Density-matrix bounds for HAlNH as the Al–N bond stretches, (8e, 8o)

The model geometry is linear, with these bond lengths in Å: Al–N 1.62; N–H1 1.00; Al–H2 1.56. From there Al–N is set to r = 1.4, 1.62, 1.9, 2.3, 2.8 and 3.2 Å, the pieces moving rigidly. At each point H is the Coulomb Hamiltonian of 8 electrons in the 8 natural orbitals of a ¹A₁ CASSCF/def2-SVP solution, with 7 inner orbitals (5 a₁, 1 b₁, 1 b₂) kept full. The orbitals are instead those of ¹B₂ at 2.8 and 3.2 Å. This finite model is defined by its integrals in double precision, and its lower bounds say nothing about the continuum.

Orbitals at 1.62 Å (C2v labels; main atomic weights):
1 (a₁): σ(Al–N, Al–H2); Al 3s 37%, H2 1s 29%, N 2p 17%
2 (a₁): σ(Al–N, Al–H2); Al 3p 33%, H2 1s 26%, N 2p 22%
3 (b₁), 4 (b₂): π(Al–N); N 2p 75%, Al 3p 24%
5 (b₁), 6 (b₂): π*(Al–N); Al 3p 60%, N 2p 23%, non-valence 17%
7 (a₁): σ*(Al–N, Al–H2); Al 3s 59%, H2 1s 20%
8 (a₁): σ*(Al–N, Al–H2); Al 3p 54%, H2 1s 23%, non-valence 10%

E(r) is H's lowest singlet eigenvalue, in millihartree (mEh) from −297.337 hartree. The correlation energy will mean its depth below Φ, the closed-shell determinant of these orbitals with most weight in that state (or the lowest, where none has any). How do the lower bounds hold up along this path, and do MP2 or coupled cluster fall below them?

Energy bounds are rounded outwards (lower ones down, upper ones up), and MP2, CCSD and CCSD(T) energies towards E. The bounds' gaps, and the percentages that follow, come from the printed numbers.

⟨H⟩ is linear in the one- and two-electron density matrices (the moments), so its minimum under conditions that every state obeys is a lower bound, here certified in interval arithmetic. The minimizing moments are called the optimum. With annihilators a, occupations n = a†a and their total N, ⟨B†B⟩ ≥ 0 for any linear combination B of monomials aa (D), a†a† (Q) or a†a (G). For aaa (T1) or a†aa (T2), the three-electron terms cancel in ⟨B†B + BB†⟩ ≥ 0. The moments are spin-invariant, and obey the sum rules ⟨X(N − 8)⟩ = ⟨XS_z⟩ = 0 for X = 1 or a†a.

Full CI gives the trial state Ψ, which is numerically exact, so the gaps below are the lower bounds' own slack.
r | state | natural occupations | weight of Φ | correlation energy | E ≤
1.4 Å | ¹A₁ | 1.98 1.97 1.96 1.96 0.04 0.04 0.03 0.01 | 0.94 | 104 | −51.421
1.62 Å | ¹A₁ | 1.98 1.97 1.95 1.95 0.05 0.05 0.04 0.02 | 0.93 | 118 | −117.900
1.9 Å | ¹A₁ | 1.97 1.96 1.92 1.92 0.08 0.08 0.05 0.02 | 0.89 | 141 | −76.839
2.3 Å | ¹A₁ | 1.96 1.93 1.84 1.84 0.16 0.16 0.09 0.02 | 0.80 | 184 | 31.25
2.8 Å | ¹B₂ | 2.00 1.97 1.32 1.00 1.00 0.68 0.02 0.01 | < 0.01 | 114 | 85.095
3.2 Å | ¹B₂ | 2.00 1.97 1.16 1.00 1.00 0.84 0.02 0.01 | < 0.01 | 102 | 81.973
At 2.8 Å and 3.2 Å, Φ is a poor reference. It may lie well above the Hartree–Fock determinant, which would make the relative gaps there look smaller.

Lower bounds, with each gap as a share of the correlation energy:
r | DQ | DQG | DQG+T1 | DQG+T1+T2
1.4 Å | −557 (486%) | −56.63 (5.0%) | −54.00 (2.5%) | −51.831 (0.39%)
1.62 Å | −764 (548%) | −124.79 (5.8%) | −121.52 (3.1%) | −118.548 (0.55%)
1.9 Å | −928 (604%) | −87.49 (7.6%) | −82.87 (4.3%) | −78.126 (0.91%)
2.3 Å | −1152 (643%) | 10.8 (11%) | 18.71 (6.8%) | 27.92 (1.8%)
2.8 Å | −1100 (1040%) | 69.18 (14%) | 77.12 (7.0%) | 83.097 (1.8%)
3.2 Å | −866 (929%) | 75.74 (6.1%) | 80.039 (1.9%) | 81.759 (0.21%)
mean seconds | 0.05 | 0.09 | 0.2 | 1.4

Next is the DQG optimum, uncertified. An eigenvalue is the least value of a condition's mean square over B with coefficients of norm 1 (– if above −10⁻⁵).
r | DQG gap | largest difference from Ψ's occupations | T1 eigenvalue | T2 eigenvalue | gap closed by T1
1.4 Å | 5.209 | 0.0046 | −0.0045 | −0.0059 | 50%
1.62 Å | 6.89 | 0.0074 | −0.0057 | −0.0076 | 47%
1.9 Å | 10.651 | 0.015 | −0.0093 | −0.012 | 43%
2.3 Å | 20.45 | 0.042 | −0.017 | −0.022 | 39%
2.8 Å | 15.915 | 0.12 | −0.051 | −0.061 | 50%
3.2 Å | 6.233 | 0.093 | −0.060 | −0.11 | 69%

At 1.62 Å, Ψ has the leading weights |22220000⟩ 0.926, |22111100⟩ 0.015, |22022000⟩ 0.011 (digits are occupations of that point's natural orbitals, in order). The DQG optimum violates T1, for example on orbitals 2 [σ(Al–N, Al–H2)] and 7, 8 [σ*(Al–N, Al–H2)]. For B = a₈↑a₇↑a₂↑ (braces are anticommutators), {B†, B} = n₂↑n₇↑n₈↑ + (1−n₂↑)(1−n₇↑)(1−n₈↑) = 1 − n₂↑ − n₇↑ − n₈↑ + n₂↑n₇↑ + n₂↑n₈↑ + n₇↑n₈↑ has the mean 0.001 in Ψ, but −0.002 in that optimum. Alone, this inequality gives E ≥ −124.60, closing 2.8% of the gap.

That optimum also violates T2, for example on orbitals 3 [π(Al–N)], 5 [π*(Al–N)] and 7 [σ*(Al–N, Al–H2)]. Take B₁ = a†₅↓a₇↑a₃↑ and B₂ = a†₇↓a₅↑a₃↑.
rounded mean of | Ψ | DQG
{B₁†, B₁} = n₃↑(1−n₅↓)n₇↑ + (1−n₃↑)n₅↓(1−n₇↑) = n₅↓ − n₃↑n₅↓ + n₃↑n₇↑ − n₅↓n₇↑ | 0.0272 | 0.0253
{B₂†, B₂} = n₃↑n₅↑(1−n₇↓) + (1−n₃↑)(1−n₅↑)n₇↓ | 0.0015 | 0.0000
{B₁†, B₂} = −[n₃↑ + (1−n₃↑)]a†₇↑a†₇↓a₅↓a₅↑ = −a†₇↑a†₇↓a₅↓a₅↑ | −0.0030 | −0.0051
In the last column B₂ has a mean square of about zero, which by Cauchy–Schwarz leaves no room for such a cross term. For B = B₁ + 4B₂, ⟨B†B + BB†⟩ = 0.0253 + 16×0.0000 − 8×0.0051 = −0.0155, against 0.0272 in Ψ. Alone, this 2×2 block gains next to nothing.

At 2.3 Å, where the DQG gap is largest in mEh, Ψ has the leading weights |22220000⟩ 0.804, |22111100⟩ 0.036, |22200200⟩ 0.035. The DQG optimum violates T2, for example on orbitals 1 [σ(Al–H2)], 4 [π(Al–N)], 7 [σ*(Al–N, Al–H2)] and 8 [σ*(Al–H2)]. Take B₁ = a†₄↓a₇↑a₁↑ and B₂ = a†₄↓a₈↑a₁↑.
rounded mean of | Ψ | DQG
{B₁†, B₁} = n₁↑(1−n₄↓)n₇↑ + (1−n₁↑)n₄↓(1−n₇↑) = n₄↓ − n₁↑n₄↓ + n₁↑n₇↑ − n₄↓n₇↑ | 0.0200 | 0.0128
{B₂†, B₂} = n₁↑(1−n₄↓)n₈↑ + (1−n₁↑)n₄↓(1−n₈↑) | 0.0110 | 0.0013
{B₁†, B₂} = [n₁↑(1−n₄↓) − (1−n₁↑)n₄↓]a†₇↑a₈↑ = (n₁↑ − n₄↓)a†₇↑a₈↑ | 0.0109 | 0.0109
In the last column the cross term's size exceeds the Cauchy–Schwarz limit √(0.0128×0.0013) = 0.0041. For B = B₁ − B₂, ⟨B†B + BB†⟩ = 0.0128 + 0.0013 − 2×0.0109 = −0.0077, against 0.0092 in Ψ. Alone, this 2×2 block gains next to nothing.

That optimum also violates T1, for example on orbitals 3 [π(Al–N)] and 5 [π*(Al–N)]. For B = a₅↑a₃↓a₃↑, {B†, B} = n₃↑n₃↓n₅↑ + (1−n₃↑)(1−n₃↓)(1−n₅↑) = 1 − n₃↑ − n₃↓ − n₅↑ + n₃↑n₃↓ + n₃↑n₅↑ + n₃↓n₅↑ has the mean 0.003 in Ψ, but −0.004 in that optimum. Alone, this inequality gains next to nothing.

At 3.2 Å, Ψ has the leading weights |22211000⟩ 0.450, |22011200⟩ 0.296, |22111100⟩ 0.236. The DQG optimum violates T2, for example on orbitals 3 [π(Al–N)], 4 [σ on Al], 5 [N 2pπ] and 6 [π*(Al–N)]. Take B₁ = a†₄↓a₆↑a₅↓ and B₂ = a†₄↓a₅↑a₃↓.
rounded mean of | Ψ | DQG
{B₁†, B₁} = (1−n₄↓)n₅↓n₆↑ + n₄↓(1−n₅↓)(1−n₆↑) = n₄↓ − n₄↓n₅↓ − n₄↓n₆↑ + n₅↓n₆↑ | 0.418 | 0.498
{B₂†, B₂} = n₃↓(1−n₄↓)n₅↑ + (1−n₃↓)n₄↓(1−n₅↑) | 0.162 | −0.002
{B₁†, B₂} = [(1−n₄↓) + n₄↓]a†₅↓a†₆↑a₅↑a₃↓ = a†₅↓a†₆↑a₅↑a₃↓ | 0.245 | 0.170
The last column's −0.002 for B₂ is already impossible, and the cross term makes it worse. For B = B₁ − 2B₂, ⟨B†B + BB†⟩ = 0.498 − 4×0.002 − 4×0.170 = −0.190, against 0.086 in Ψ. Alone, this 2×2 block, the better of two tried, gives E ≥ 75.94, closing 3.2% of the gap.

MP2, CCSD (iterated from the CISD amplitudes) and CCSD(T) are floating-point values for the same H, on the restricted Hartree–Fock solution that Φ relaxes to. A value below a lower bound is marked with the first rung that shows it. A – means that the method was not run, the reference being too poor, or did not converge. Unmarked values lie above E.
r | HOMO–LUMO gap (hartree) | MP2 | CCSD | CCSD(T)
1.4 Å | 0.75 | −39.9 | −50.58 | −50.81
1.62 Å | 0.67 | −108.0 | −116.48 | −116.92
1.9 Å | 0.55 | −72.0 | −73.4 | −75.08
2.3 Å | 0.38 | 21.8 < DQG+T1+T2 | 44.0 | 33.8
2.8 Å | – | – | – | –
3.2 Å | – | – | – | –
MP2 is below this H's exact energy at 2.3 Å, by at least 27.92 − 21.8 = 6.12 mEh (3.3% of the correlation energy).

One point's lower bound and another's upper bound enclose E(3.2 Å) − E(1.62 Å), which the trial energies put at 199.873.
conditions | at least | at most | width over that
DQG | 75.74 − (−117.900) = 193.64 | 81.973 − (−124.79) = 206.763 | 6.6%
DQG+T1 | 80.039 − (−117.900) = 197.939 | 81.973 − (−121.52) = 203.493 | 2.8%
DQG+T1+T2 | 81.759 − (−117.900) = 199.659 | 81.973 − (−118.548) = 200.521 | 0.43%
DQG proves that 1.62 Å is the lowest of these points in this orbital space, whereas DQ cannot rule out 1.4 Å, 1.9 Å, 2.3 Å, 2.8 Å or 3.2 Å.